The quantum defect of the 1s nd series around a charge 6 with an inner particle of mass 3 and charge −1

In atomic units and in the continuum, with a fixed centre, H = p₁²/6 + p₂²/2 − 6/r₁ − 6/r₂ + 1/r₁₂. Write its levels with L = 2 and even parity as −54 + εₙ, for n = 3, 4, …, and bound εₙ.

Final and intermediate bounds are rounded outwards (lower ones down, upper ones up), with their coefficients rounded in the safe direction. Gaps come from the printed bounds.

1. Projection. Let P put particle 1 in e^(−18r), at −54. States orthogonal to P lie above −27/2 − 18 = −63/2 even without repulsion. As ⟨r₁²⟩ = 1/108 ≤ 0.0963², Pr₁₂P ≤ √(r² + 0.0963²)P, with r = r₂. By Cauchy–Schwarz 1/r₁₂ ≥ P(Pr₁₂P)⁻¹P, so the εₙ lie above the d levels of V = −6/r + 1/√(r² + 0.0963²).

2. Tangents. With y = r/0.0963, the repulsion is 0.0963f(y)/r², where f = y²/√(1 + y²). Its slope y(y² + 2)/(1 + y²)^(3/2) rises until y = √2 and then stays above 1, so f lies above its tangents of slope at most 1, whose coefficients are rounded down here. Each gives a Coulomb potential with a 1/r² term, which is solved by lowering ℓ and n by some δ. The rows include the best of six tangents tried.
At y = 8/15, the line 0.836y − 0.196 gives V ≥ −5.164/r − 0.0189/r², δ = 2.5 − √(2.5² − 0.0378) ≤ 0.00758 and ε₃ ≥ −5.164²/(2·2.99242²) ≥ −1.4891.
At y = 3/4, the line 0.984y − 0.288 gives V ≥ −5.016/r − 0.0278/r², δ = 2.5 − √(2.5² − 0.0556) ≤ 0.0112 and ε₃ ≥ −5.016²/(2·2.9888²) ≥ −1.4083.
At y² = (√5 − 1)/2, the line y − 0.301 gives V ≥ −5/r − 0.0290/r², δ = 2.5 − √(2.5² − 0.058) ≤ 0.0117 and ε₃ ≥ −5²/(2·2.9883²) ≥ −1.3998.

3. Trial states. The cloud of e^(−18r) has the potential 1/r − (18 + 1/r)e^(−36r) < 1/r. So outer orbitals of charge 5 give εₙ ≤ −25/(2n²), by min–max. In particular ε₃ ≤ −25/18 ≤ −1.3888.

Result: −1.3998 ≤ ε₃ ≤ −1.3888. Relative to the fully screened binding energy, 25/18, the gaps are 7.2% (slope 0.836), 1.4% (slope 0.984) and 0.79% (slope 1). Higher up, with the best of these lines each time:
−0.7859 ≤ −5²/(2·3.9883²) ≤ ε₄ ≤ −25/32 ≤ −0.7812
−0.5024 ≤ −5²/(2·4.9883²) ≤ ε₅ ≤ −1/2 = −0.5
−0.25596 ≤ −5²/(2·6.9883²) ≤ ε₇ ≤ −25/98 ≤ −0.25510
−0.031287 ≤ −5²/(2·19.9883²) ≤ ε₂₀ ≤ −1/32 = −0.03125
Every member's quantum defect lies between 0 and 0.0117.

Second case. With a fixed centre, H = p₁²/6 + p₂²/2 − 8/r₁ − 8/r₂ + 1/r₁₂. Write its levels with L = 2 and even parity as −96 + εₙ, for n = 3, 4, …, and bound εₙ.

1. Projection. Let P put particle 1 in e^(−24r), at −96. States orthogonal to P lie above −24 − 32 = −56 even without repulsion. As ⟨r₁²⟩ = 1/192 ≤ 0.0722², Pr₁₂P ≤ √(r² + 0.0722²)P, with r = r₂. By Cauchy–Schwarz 1/r₁₂ ≥ P(Pr₁₂P)⁻¹P, so the εₙ lie above the d levels of V = −8/r + 1/√(r² + 0.0722²).

2. Tangents. With y = r/0.0722, the repulsion is 0.0722f(y)/r², where f = y²/√(1 + y²).
At y = 8/15, the line 0.836y − 0.196 gives V ≥ −7.164/r − 0.0142/r², δ = 2.5 − √(2.5² − 0.0284) ≤ 0.00569 and ε₃ ≥ −7.164²/(2·2.99431²) ≥ −2.8622.
At y = 3/4, the line 0.984y − 0.288 gives V ≥ −7.016/r − 0.0208/r², δ = 2.5 − √(2.5² − 0.0416) ≤ 0.00834 and ε₃ ≥ −7.016²/(2·2.99166²) ≥ −2.7500.
At y² = (√5 − 1)/2, the line y − 0.301 gives V ≥ −7/r − 0.0218/r², δ = 2.5 − √(2.5² − 0.0436) ≤ 0.00874 and ε₃ ≥ −7²/(2·2.99126²) ≥ −2.7382.

3. Trial states. The cloud of e^(−24r) has the potential 1/r − (24 + 1/r)e^(−48r) < 1/r. So outer orbitals of charge 7 give εₙ ≤ −49/(2n²), by min–max. In particular ε₃ ≤ −49/18 ≤ −2.7222.

Result: −2.7382 ≤ ε₃ ≤ −2.7222. Relative to the fully screened binding energy, 49/18, the gaps are 5.1% (slope 0.836), 1.0% (slope 0.984) and 0.59% (slope 1). Higher up, with the best of these lines each time:
−1.5380 ≤ −7²/(2·3.99126²) ≤ ε₄ ≤ −49/32 ≤ −1.5312
−0.9835 ≤ −7²/(2·4.99126²) ≤ ε₅ ≤ −49/50 = −0.98
−0.5013 ≤ −7²/(2·6.99126²) ≤ ε₇ ≤ −1/2 = −0.5
−0.061304 ≤ −7²/(2·19.99126²) ≤ ε₂₀ ≤ −49/800 = −0.06125
Every member's quantum defect lies between 0 and 0.00874.

Third case. With a fixed centre, H = p₁²/6 + p₂²/2 − 12/r₁ − 12/r₂ + 1/r₁₂. Write its levels with L = 2 and even parity as −216 + εₙ, for n = 3, 4, …, and bound εₙ.

1. Projection. Let P put particle 1 in e^(−36r), at −216. States orthogonal to P lie above −54 − 72 = −126 even without repulsion. As ⟨r₁²⟩ = 1/432 ≤ 0.0482², Pr₁₂P ≤ √(r² + 0.0482²)P, with r = r₂. By Cauchy–Schwarz 1/r₁₂ ≥ P(Pr₁₂P)⁻¹P, so the εₙ lie above the d levels of V = −12/r + 1/√(r² + 0.0482²).

2. Tangents. With y = r/0.0482, the repulsion is 0.0482f(y)/r², where f = y²/√(1 + y²).
At y = 8/15, the line 0.836y − 0.196 gives V ≥ −11.164/r − 0.00945/r², δ = 2.5 − √(2.5² − 0.0189) ≤ 0.00379 and ε₃ ≥ −11.164²/(2·2.99621²) ≥ −6.9417.
At y = 3/4, the line 0.984y − 0.288 gives V ≥ −11.016/r − 0.0139/r², δ = 2.5 − √(2.5² − 0.0278) ≤ 0.00557 and ε₃ ≥ −11.016²/(2·2.99443²) ≥ −6.7669.
At y² = (√5 − 1)/2, the line y − 0.301 gives V ≥ −11/r − 0.0146/r², δ = 2.5 − √(2.5² − 0.0292) ≤ 0.00585 and ε₃ ≥ −11²/(2·2.99415²) ≥ −6.7486.

3. Trial states. The cloud of e^(−36r) has the potential 1/r − (36 + 1/r)e^(−72r) < 1/r. So outer orbitals of charge 11 give εₙ ≤ −121/(2n²), by min–max. In particular ε₃ ≤ −121/18 ≤ −6.7222.

Result: −6.7486 ≤ ε₃ ≤ −6.7222. Relative to the fully screened binding energy, 121/18, the gaps are 3.3% (slope 0.836), 0.66% (slope 0.984) and 0.39% (slope 1). Higher up, with the best of these lines each time:
−3.793 ≤ −11²/(2·3.99415²) ≤ ε₄ ≤ −121/32 ≤ −3.781
−2.4257 ≤ −11²/(2·4.99415²) ≤ ε₅ ≤ −121/50 = −2.42
−1.2368 ≤ −11²/(2·6.99415²) ≤ ε₇ ≤ −121/98 ≤ −1.2346
−0.151339 ≤ −11²/(2·19.99415²) ≤ ε₂₀ ≤ −121/800 = −0.15125
Every member's quantum defect lies between 0 and 0.00585.